Certified correlations of the spin-(½, 1, ½) Heisenberg branched chain

Each cell n ∈ ℤ has spins aₙ, bₙ and cₙ of lengths ½, 1 and ½ (ħ = 1), and

H = Σₙ [aₙ·cₙ + cₙ·aₙ₊₁ + aₙ·bₙ].

Bound the mean of O = bₙ·aₙ₊₁, averaged over n, in every ground state, and then other correlations.

Bounds, including those on probabilities, are rounded outwards (lower ones down, upper ones up). Widths and probabilities come from the printed bounds.

The spectrum of O runs from −1 to 0.5. A matrix-product state of bond dimension χ = 32 has energy at most U = −1.46703 per cell. A ground state of H is a trial state for H + tΣₙO, so if that operator's energy is at least L(t), then t⟨O⟩ ≥ L(t) − U.

For t = 0.5, that operator is the sum of the translates of

K = a₂·c₂ + c₁·a₂ + a₂·b₂ + 0.5 b₁·a₂.

The sectors of K begin at −1.25 for total spin ½, −1.443 for 3/2, −(3 + √113)/8 ≈ −1.704 for 5/2 and 1.25 for 7/2. So ⟨O⟩ ≥ (−1.704 + 1.46703)/0.5 ≥ −0.474.

For t = −0.25, take

K = 0.7 a₂·c₂ + 0.3 a₃·c₃ + 0.4 c₁·a₂ + 0.6 c₂·a₃ + 0.6 a₂·b₂ + 0.4 a₃·b₃ − 0.25 b₂·a₃.

The lowest sectors of K begin at −1.391 for total spin ½, −1.427 for 3/2 and −1.4293 for 5/2. So ⟨O⟩ ≤ (−1.430 + 1.46703)/(−0.25) ≤ −0.148.

Averaged over translations, any state's density matrix on the consecutive sites a₁, b₁, c₁, a₂, b₂, c₂, a₃, b₃, c₃ (written a₁…c₃) has equal marginals on its first and last six spins. Minimizing the energy over all such matrices, at round values of t picked with hindsight from the optimization below, gives:

t | L(t) | ⟨O⟩
−0.1 | −1.4384 | ≤ −0.286
−0.05 | −1.4527 | ≤ −0.286
−0.02 | −1.46171 | ≤ −0.266
0.02 | −1.47442 | ≥ −0.370
0.05 | −1.4844 | ≥ −0.348
0.1 | −1.5019 | ≥ −0.349

With t optimized for each side, and shown rounded, the interval closes as follows. Each row rests on separate certificates, which are not printed. Widths are fractions of the operator's spectral range.

best cluster tried of each length, by L(0) | L(0) | best t (lower, upper) | ⟨O⟩ | width | time
b₁…c₂ | −1.486 | 0.3079, −0.289 | −0.454 to −0.201 | 17% | 0.07 s
a₁…c₂ | −1.483 | 0.27, −0.259 | −0.446 to −0.213 | 16% | 0.1 s
c₁…c₃ | −1.4704 | 0.123, −0.077 | −0.397 to −0.275 | 8.1% | 0.2 s
c₁…a₄ | −1.4684 | 0.076, −0.071 | −0.359 to −0.287 | 4.8% | 0.4 s
a₁…c₃ | −1.46798 | 0.066, −0.0658 | −0.347 to −0.289 | 3.9% | 1 s

Without any U, a₁…c₃ allows −1 to 0.5; with U = −0.99999 (χ = 1), −0.860 to 0.474; with U = −1.4629 (χ = 2), −0.384 to −0.251.

The same method bounds other means. The last two columns, from the density matrix that gives L(0) and from the trial state, are uncertified.

operator | spectral range | proved on a₁…c₃ | width | at L(0) | trial state
aₙ·cₙ | 1 | −0.358 to −0.315 | 4.3% | −0.337 | −0.335
aₙ·bₙ | 1.5 | −0.816 to −0.773 | 2.9% | −0.795 | −0.798
bₙ·cₙ | 1.5 | 0.458 to 0.476 | 1.2% | 0.468 | 0.467
bₙ·aₙ₊₁ | 1.5 | −0.347 to −0.289 | 3.9% | −0.318 | −0.314
aₙ·aₙ₊₁ | 1 | 0.129 to 0.156 | 2.7% | 0.143 | 0.138
bₙ·bₙ₊₁ | 3 | 0.788 to 0.844 | 1.9% | 0.817 | 0.812
cₙ·cₙ₊₁ | 1 | 0.215 to 0.229 | 1.4% | 0.222 | 0.218
bₙ·cₙ₊₁ | 1.5 | 0.378 to 0.412 | 2.3% | 0.399 | 0.388
cₙ·aₙ₊₂ | 1 | −0.180 to −0.139 | 4.1% | −0.162 | −0.147

These averages over n have consequences. The spins aₙ and cₙ are entangled for at least some n, as −0.315 < −0.25, the limit for separable states, and form a singlet with mean probability 56.5 to 60.8%. The spins aₙ and bₙ are entangled for at least some n, as −0.773 < −0.5.